Eleven strictly correlated electrons in a three-dimensional harmonic dot

In continuous three-dimensional space, eleven electrons have the angle-averaged density ρ of oscillator orbitals of unit length. By radial nodes and angular momentum, the occupations are 1 in (0, 0), 3 in (0, 1), 5 in (0, 2), 1 in (1, 0) and 1 in (0, 3). Pairs at distance d repel with w = 1/d. V is the least mean repulsion of any plan, a joint distribution of the 11 positions with density ρ.

Bounds on V are rounded outwards (lower ones down, upper ones up), and percentages come from the printed numbers unless stated otherwise.

A first bound uses only ∫r²ρ = 1·1.5 + 3·2.5 + 5·3.5 + 1·3.5 + 1·4.5 = 34.5. As Σ_{i<j} d² = 11Σ|r_i|² − |Σr_i|², the mean d² of the 55 pairs is at most (1/5)·34.5 = 6.9, and since w is falling and convex in d², V is at least 55 times w at that d²: V ≥ 20.9.

Upper bounds. The mean number N(r) within r is 1, 2, … at r = 0.889, 1.14, 1.32, 1.47, 1.61, 1.74, 1.88, 2.02, 2.20, 2.44. Cut ρ into 2200 thin shells of equal weight, deal them into 200 equally likely configurations, optimize each one's angles and rotate it at random. Placing electrons at N(r) = t, 1 + t, 2 + t, … for 0 < t < 1 gives V ≤ 24.0214, the zigzag t, 2 − t, 2 + t, 4 − t, 4 + t, … gives 23.9831, and annealing the deal gives 23.9740 (8 s).

Lower bounds. Suppose w ≥ g = u(r) + u(r′) + Σ_{l≤L} K_l(r, r′) P_l(cos θ) at all radii and mutual angles θ, where each kernel K_l is positive semidefinite. Summed over all pairs and self-pairs, its term is a sum of squared multipole moments, which average at least those of ρ (zero for l > 0). So V ≥ 10∫ρu + ½∬ρρK₀ − ½Σ∫ρK_l(r, r). A semidefinite program finds g in 20 radial splines, and interval arithmetic checks it everywhere, lowering it slightly where needed. Gaps to the best plan are relative to its repulsion:
L | unknowns | V ≥ | gap | time | g at r = r′ = 1.7
0 | 210 | 17.4189 | 27% | 5 s | 0.294
1 | 420 | 22.6634 | 5.5% | 7 s | 0.415 + 0.180 cos θ
2 | 630 | 23.6425 | 1.4% | 6 s | 0.451 + 0.232 cos θ + 0.075 P₂
3 | 840 | 23.9406 | 0.14% | 11 s | 0.475 + 0.277 cos θ + 0.127 P₂ + 0.040 P₃
4 | 1050 | 23.9493 | 0.10% | 13 s | 0.482 + 0.288 cos θ + 0.142 P₂ + 0.051 P₃ + 0.010 P₄
6 | 1470 | 23.9494 | 0.10% | 18 s | 0.482 + 0.289 cos θ + 0.143 P₂ + 0.052 P₃ + 0.010 P₄
Terms of g under 0.0005 in size are left out.

So 23.9494 ≤ V ≤ 23.9740. What follows is uncertified. In the best plan, multipole fluctuations account for 2% of the unrounded gap (l = 0), 3% (l = 1), 6% (l = 2), 6% (l = 3) and 10% (l = 4). The rest is any other l, w − g on the plan's pairs, and discretization.

The bound's derivative approximates the Kantorovich potential v = δV/δρ; a trap −v would balance the repulsion. The last three columns are averages over the best plan, for an electron at r and for the count within r:
r | N(r) | ρ | v − v(2.9) | r² × outward force | distance to nearest neighbour | count's variance
0.49 | 0.20 | 0.37 | 2.94 | 0.16 | 1.5 | 0.16
0.74 | 0.61 | 0.32 | 2.73 | 0.54 | 1.5 | 0.24
1.1 | 1.79 | 0.30 | 2.31 | 1.62 | 1.6 | 0.38
1.3 | 2.85 | 0.28 | 2.04 | 2.42 | 1.6 | 0.51
1.5 | 4.19 | 0.26 | 1.75 | 3.31 | 1.5 | 0.26
1.6 | 4.93 | 0.23 | 1.60 | 3.76 | 1.6 | 0.67
1.7 | 5.69 | 0.21 | 1.45 | 4.22 | 1.6 | 0.66
1.9 | 7.18 | 0.16 | 1.17 | 5.03 | 1.7 | 1.81
2.1 | 8.47 | 0.10 | 0.897 | 5.75 | 1.9 | 1.14
2.3 | 9.47 | 0.063 | 0.644 | 6.45 | 1.8 | 0.25
2.6 | 10.40 | 0.024 | 0.301 | 7.25 | 1.9 | 0.24
2.9 | 10.81 | 0.0076 | 0 | 7.86 | 2.3 | 0.16

How closely the rounded series for g follow w at r = r′ = 1.7 (rounded and not yet lowered, they can slightly exceed it):
θ | w | L = 1 | L = 2 | L = 4 | L = 6
15° | 2.253 | 0.589 | 0.743 | 0.936 | 0.938
30° | 1.136 | 0.571 | 0.699 | 0.837 | 0.839
45° | 0.769 | 0.542 | 0.634 | 0.708 | 0.709
60° | 0.588 | 0.505 | 0.558 | 0.583 | 0.583
75° | 0.483 | 0.462 | 0.481 | 0.484 | 0.483
90° | 0.416 | 0.415 | 0.414 | 0.415 | 0.414
105° | 0.371 | 0.368 | 0.361 | 0.370 | 0.369
120° | 0.340 | 0.325 | 0.326 | 0.340 | 0.339
150° | 0.304 | 0.259 | 0.297 | 0.305 | 0.304
180° | 0.294 | 0.235 | 0.294 | 0.295 | 0.294

Each program's dual is a relaxed pair distribution. In any plan 11 + 2⟨Σ_{i<j} P_l(cos θ)⟩ is a mean square, but these distributions need to keep it nonnegative only for l ≤ L:
l | L = 1 | L = 2 | L = 4 | L = 6 | plan
1 | 0.2 | 0.1 | 0.05 | 0.05 | 0.1
2 | −40 | 0.9 | 1.2 | 1.2 | 1.3
3 | 26 | −32 | 0.6 | 0.6 | 0.7
4 | 43 | 54 | 1.0 | 0.9 | 1.7
5 | −6 | 2.0 | 29 | 29 | 33
6 | −10 | 28 | 16 | 16 | 13

Some of the plan's configurations, as radii and angles from the outermost, with their repulsion before rounding:
3.1 at 0°, 1.9 at 134°, 1.9 at 135°, 1.9 at 132°, 1.8 at 92°, 1.7 at 90°, 1.7 at 90°, 1.3 at 53°, 1.3 at 53°, 1.3 at 51°, 0.39 at 178°: repulsion 24.1
2.4 at 0°, 2.3 at 142°, 2.1 at 82°, 2.0 at 94°, 1.9 at 89°, 1.6 at 129°, 1.6 at 132°, 1.4 at 60°, 1.1 at 56°, 1.1 at 54°, 0.57 at 146°: repulsion 24.1
2.5 at 0°, 2.3 at 138°, 2.2 at 138°, 2.1 at 76°, 1.7 at 70°, 1.7 at 72°, 1.5 at 83°, 1.5 at 83°, 1.2 at 137°, 0.97 at 130°, 0.69 at 14°: repulsion 24.0
2.6 at 0°, 2.3 at 146°, 2.2 at 130°, 2.1 at 76°, 1.7 at 74°, 1.6 at 68°, 1.5 at 92°, 1.4 at 77°, 1.2 at 137°, 0.92 at 130°, 0.78 at 19°: repulsion 23.9
2.8 at 0°, 2.4 at 163°, 2.1 at 114°, 2.0 at 74°, 1.9 at 85°, 1.6 at 64°, 1.5 at 108°, 1.3 at 131°, 1.3 at 62°, 0.94 at 33°, 0.86 at 133°: repulsion 23.8